Γ₈⊗t₂ Jahn–Teller model with anharmonicity: bounds on ⟨N⟩

An electronic quartet is coupled to three degenerate vibrations aᵢ through Hermitian 4×4 matrices with ΓᵢΓₖ + ΓₖΓᵢ = 2δᵢₖ. Their number of quanta, N = Σaᵢ†aᵢ, has no cut-off, and in units of one quantum
H = N + 0.5N(N − 1) + 0.2ΣᵢΓᵢ(aᵢ + aᵢ†).
Enclose ⟨N⟩ in the lowest of the states that H connects to a state of one quantum that ΣΓᵢaᵢ annihilates.

Bounds are rounded outwards (lower ones down, upper ones up), and pivots are rounded down. Widths come from the printed numbers.

With A = ΣΓᵢaᵢ, anticommutation gives AA† + A†A = 2N + 3. So repeated A† generates a chain from N = 1, along which A†A takes the values 0, 5, 2, 7, 4, …. In this chain d(n) = ⟨n|H|n⟩ and β(n) = ⟨n−1|H|n⟩², counting sites from 0.
d(2j) = (2j+1) + 0.5(2j+1)(2j) = 2j² + 3j + 1, β(2j) = 0.04(2j).
d(2j+1) = (2j+2) + 0.5(2j+2)(2j+1) = 2j² + 5j + 3, β(2j+1) = 0.04(2j+5).
Thus d = 1, 3, 6, 10, 15, 21, 28, 36, … and β = 0, 0.2, 0.08, 0.28, 0.16, 0.36, 0.24, 0.44, ….

The lowest state is a trial state for H + εN, whose lowest level therefore obeys E(ε) ≤ E(0) + ε⟨N⟩. So E(0) is needed from above, and E(±ε) from below. The state ψ = (100, −21, 1) has Σψ² = 10442 and Σdψ² = 10000 + 1323 + 6 = 11329, and the links subtract 2(2100√0.2 + 21√0.08) ≥ 1890.1, so ⟨H⟩ ≤ (11329 − 1890.1)/10442 ≤ 0.904. Its own value of N, (10000 + 882 + 3)/10442 ≈ 1.04, is no bound.

For ε = 0.05, d(2j) = 2j² + 3.1j + 1.05 and d(2j+1) = 2j² + 5.1j + 3.1. For any weight q > 0, a link can lower the energy by at most qψ(n)² + (β/q)ψ(n−1)², by a completed square. So H ≥ diag R, with R(n) = d(n) − q(n) − β(n+1)/q(n+1) and q(0) = 0. The weights q(2j) = 2.5(2j) and q(2j+1) = 1.25(2j+5) give
R(2j) = 2j² + 3.1j + 1.05 − 2.5(2j) − 0.032 = 2j² − 1.9j + 1.018,
R(2j+1) = 2j² + 5.1j + 3.1 − 1.25(2j+5) − 0.016 = 2j² + 2.6j − 3.166.
Beyond site 3, R(n) ≥ R(4) = 5.218 ≥ x = 0.9559, so there the pivots of H − x, eliminated inwards by p(n) = d(n) − x − β(n+1)/p(n+1), are at least q(n). From q(4) = 10, rounding down:
p(3): 9.2441 − 0.16/10 → 9.2281
p(2): 5.1941 − 0.28/9.2281 → 5.1637
p(1): 2.1441 − 0.08/5.1637 → 2.1286
p(0): 0.0941 − 0.2/2.1286 → 0.0001
All are positive, so E(0.05) ≥ 0.9559.

For ε = −0.05, d(2j) = 2j² + 2.9j + 0.95 and d(2j+1) = 2j² + 4.9j + 2.9. The same q gives R(2j) = 2j² − 2.1j + 0.918 and R(2j+1) = 2j² + 2.4j − 3.366. Beyond site 3, R(n) ≥ R(4) = 4.718 ≥ x = 0.8514, and from q(4) = 10:
p(3): 8.9486 − 0.16/10 → 8.9326
p(2): 4.9986 − 0.28/8.9326 → 4.9672
p(1): 2.0486 − 0.08/4.9672 → 2.0324
p(0): 0.0986 − 0.2/2.0324 → 0.0001
So E(−0.05) ≥ 0.8514.

Hence ⟨N⟩ ≥ (0.9559 − 0.904)/0.05 = 1.038 and ⟨N⟩ ≤ (0.904 − 0.8514)/0.05 = 1.052. With more digits in the energies, and ⟨N⟩ ≈ 1.04 as the scale:
last site kept | ε | lower | upper | width/⟨N⟩
1 | ±0.1 | 1.03 | 2.37 | 1.3
1 | ±0.01 | 0.97 | 1.12 | 0.14
1 | ±0.001 | 0.34 | 1.75 | 1.4
3 | ±0.1 | 1.0425 | 1.0466 | 0.0039
3 | ±0.01 | 1.04424 | 1.04465 | 3.9e-4
3 | ±0.001 | 1.044414 | 1.044470 | 5.4e-5
5 | ±0.1 | 1.0425 | 1.0466 | 0.0039
5 | ±0.01 | 1.04424 | 1.04465 | 3.9e-4
5 | ±0.001 | 1.044422 | 1.044462 | 3.8e-5

The curvature −E″(0) ≈ 0.039 adds about 0.039|ε| to the width at small ε, while errors in the energies are divided by |ε|. From the row with last site 5 and ε = ±0.001, 1.044422 ≤ ⟨N⟩ ≤ 1.044462.